Onsager's lower bound for the berkelium atom

The berkelium atom has 97 electrons and a fixed nucleus, with H = Σᵢ(−½∇ᵢ² − 97/rᵢ) + W (continuum, nonrelativistic, atomic units), where W sums 1/rᵢⱼ over 4656 pairs. Bound its lowest energy E by replacing W with a one-electron potential.

Bounds are rounded outwards (lower ones down, upper ones up). Gaps and percentages come from the printed numbers.

The Hartree–Fock determinant [Rn] 5f¹⁰ 7s ⁶I gives E ≤ −29100. Its repulsion, 10892, is a spherical Hartree energy of 11363 less X = 471 for exchange and self-interaction. Dropping W leaves hydrogenic shells with 2, 8, 18, 32 and 37 electrons, so E ≥ −97²(2/2 + 8/8 + 18/18 + 32/32 + 37/50) ≥ −44599.

Smear each electron into a unit cloud ∝ exp(−|x − xᵢ|²/s²). By Newton's theorem two clouds repel by at most 1/rᵢⱼ, and the 97 clouds minus any screening charge σ have positive Coulomb energy, a square that we drop. If σ is a sum of Gaussians with charges q and radii a,

W ≥ Σᵢu(rᵢ) − D,  u(r) = Σq erf(r/√(a² + s²))/r − 1/(√(2π)s),  D = ΣΣqq′/√(π(a² + a′²)).

The electrons are now independent, so E is at least the sum of the 97 lowest levels of −½∇² − 97/r + u, less D. One Gaussian, with q = 71.6, a = 0.21 and s = 0.057, makes u = 71.6 erf(r/√0.047349)/r − 1/(0.057√(2π)) and D = 71.6²/(0.21√(2π)) ≤ 9739.06. Sturm counts bound the levels from below, per electron: 1s² −4341.05, 2s² −823.10, 2p⁶ −819.95, 3s² −209.47, 3p⁶ −203.71, 3d¹⁰ −191.48, 4s² −62.41, 4p⁶ −57.66, 4d¹⁰ −47.51, 5s² −33.81, 5p⁶ −31.93, 4f¹⁴ −31.02, 5d¹⁰ −28.24, 6s² −23.04, 5f¹⁴ −22.58, 6p³ −22.12, so E ≥ −21154.32 − 9739.06 ≥ −30894.

Mean radii run from 0.016 to 5.9, so let each electron take, at each r, the allowed s that makes u largest. Each row refits the parameters (the first four rows start from the later ones), and its gap is measured from −29100.

Gaussians in σ | total charge | allowed widths | E ≥ | gap | gap/X | seconds
1 | 71.6 | 0.057 | −30894 | 1794 | 3.81 | 0.9
5 | 95.8 | 0.044 | −30158 | 1058 | 2.25 | 1
6 | 95.9 | 0.026, 0.096 | −29770 | 670 | 1.42 | 2
6 | 95.7 | 0.02, 0.055, 0.18 | −29667 | 567 | 1.20 | 2
1 | 70.9 | all | −30568 | 1468 | 3.12 | 0.8
2 | 85.4 | all | −29720 | 620 | 1.32 | 1
3 | 93.4 | all | −29584 | 484 | 1.03 | 3
4 | 95.1 | all | −29563 | 463 | 0.983 | 4
5 | 96.4 | all | −29560 | 460 | 0.977 | 4
6 | 96.9 | all | −29558 | 458 | 0.972 | 4

Of the first row's gap, more Gaussians alone remove 41%, free widths alone 18%, and both 74%.

With the single width 0.044, (q, a) = (4.8, 0.05), (14.8, 0.093), (34.4, 0.24), (28.7, 0.65), (13.1, 1.7) gives D ≤ 10663.11 and, per electron, the lower bounds 1s² −4256.20, 2s² −766.58, 2p⁶ −755.93, 3s² −199.16, 3p⁶ −189.90, 3d¹⁰ −168.88, 4s² −57.01, 4p⁶ −52.17, 4d¹⁰ −42.08, 4f¹⁴ −27.11, 5s² −19.28, 5p⁶ −17.29, 5d¹⁰ −13.55, 6s² −10.40, 6p⁶ −9.85, 7s² −9.25, 5f⁹ −9.24, so E ≥ −19494.40 − 10663.11 ≥ −30158.

The last row's (q, a) = (1.6, 0.015), (4.8, 0.039), (14.2, 0.095), (32.1, 0.24), (28.5, 0.6), (15.7, 1.4) gives D ≤ 11328.92 (the unrounded sum of self-energies near 68.1, 236, 847, 1713, 540, 70.2 and cross terms near 207, 267, 241, 85.7, 20.2, 749, 715, 257, 60.7, 1993, 752, 179, 1597, 400, 331). At a few radii, with one term for each Gaussian and the smeared electron's self-energy last, adding the terms as rounded:

r | best s | u(r) | screened charge 97 − ru
0.01 | 0.011 | 88 + 131 + 167 + 151 + 54 + 13 − 36 = 568 | 91.3
0.03 | 0.017 | 50 + 109 + 161 + 150 + 54 + 13 − 23 = 514 | 81.6
0.1 | 0.035 | 16.0 + 47.7 + 118.9 + 141.3 + 53.0 + 12.6 − 11.4 = 378.1 | 59.2
0.3 | 0.083 | 5.3 + 16.0 + 47.3 + 96.9 + 49.1 + 12.4 − 4.8 = 222.2 | 30.3
1 | 0.29 | 1.60 + 4.80 + 14.20 + 32.09 + 27.54 + 10.64 − 1.38 = 89.49 | 7.5
3 | 1.1 | 0.53 + 1.60 + 4.73 + 10.70 + 9.49 + 5.14 − 0.36 = 31.83 | 1.5
10 | 4.2 | 0.160 + 0.480 + 1.419 + 3.208 + 2.848 + 1.568 − 0.095 = 9.588 | 1.1

Its lowest levels, beside those of the bare nucleus:

subshell | electrons | −97²/2n² | level ≥ | running sum
1s | 2 | −4705 | −4152.94 | −8305.88
2s | 2 | −1176 | −733.31 | −9772.50
2p | 6 | −1176 | −712.84 | −14049.54
3s | 2 | −523 | −189.45 | −14428.44
3p | 6 | −523 | −178.88 | −15501.72
3d | 10 | −523 | −158.59 | −17087.62
4s | 2 | −294 | −49.41 | −17186.44
4p | 6 | −294 | −44.33 | −17452.42
4d | 10 | −294 | −34.66 | −17799.02
4f | 14 | −294 | −21.11 | −18094.56
5s | 2 | −188 | −10.66 | −18115.88
5p | 6 | −188 | −8.59 | −18167.42
5d | 10 | −188 | −4.87 | −18216.12
6s | 2 | −131 | −1.36 | −18218.84
6p | 6 | −131 | −0.80 | −18223.64
5f | 11 | −188 | −0.49 | −18229.03

So E ≥ −18229.03 − 11328.92 ≥ −29558, and the gap of 458 is 1.6% of the upper bound's size and 4.2% of the repulsion. Compared with the determinant, the lowest filling has 1 more in 5f, with 1 fewer in 7s. Deleting each Gaussian in turn, without refitting, costs 77, 343, 1419, 2820, 804 and 90.

Evaluating each step in the determinant splits the gap (uncertified):

source | first row | last row
smearing | 697 | 198
square: clouds about their spherical mean | 395 | 255
square: that mean minus σ | 563 | 2
the rest: orbital relaxation, mesh and rounding | 139 | 3

The hole energy, u minus the potential of σ, stands in for exchange. Per electron:

orbital | ⟨r⟩ | s there | exchange | hole energy | ratio
1s | 0.016 | 0.012 | −34.2 | −51.8 | 1.5
2s | 0.065 | 0.026 | −14.4 | −24.9 | 1.7
2p | 0.055 | 0.024 | −14.3 | −27.6 | 1.9
3s | 0.16 | 0.050 | −7.49 | −13.5 | 1.8
3p | 0.15 | 0.047 | −7.36 | −14.3 | 1.9
3d | 0.13 | 0.043 | −7.22 | −15.1 | 2.1
4s | 0.34 | 0.093 | −4.08 | −7.42 | 1.8
4p | 0.34 | 0.093 | −3.93 | −7.54 | 1.9
4d | 0.33 | 0.091 | −3.66 | −7.58 | 2.1
4f | 0.32 | 0.088 | −3.26 | −7.52 | 2.3
5s | 0.69 | 0.20 | −1.92 | −3.66 | 1.9
5p | 0.72 | 0.21 | −1.77 | −3.56 | 2.0
5d | 0.80 | 0.23 | −1.46 | −3.22 | 2.2
5f | 1.1 | 0.33 | −0.923 | −2.27 | 2.5
6s | 1.7 | 0.56 | −0.618 | −1.35 | 2.2
6p | 1.9 | 0.64 | −0.476 | −1.16 | 2.4
7s | 5.9 | 2.4 | −0.0901 | −0.248 | 2.8

Summed over the determinant's electrons, hole energies overshoot exchange by 35, 101, 132, 127, 45, 5.6 and 0.16 in shells n = 1, 2, 3, 4, 5, 6 and 7. The Thomas–Fermi energy −0.768745 × 97^(7/3) = −33234 is provably too low, and with Scott's term 97²/2 it becomes −28530, which is provably too high. The gap is 3470 times the 7s orbital's binding energy, 0.132, far too coarse for ionization energies.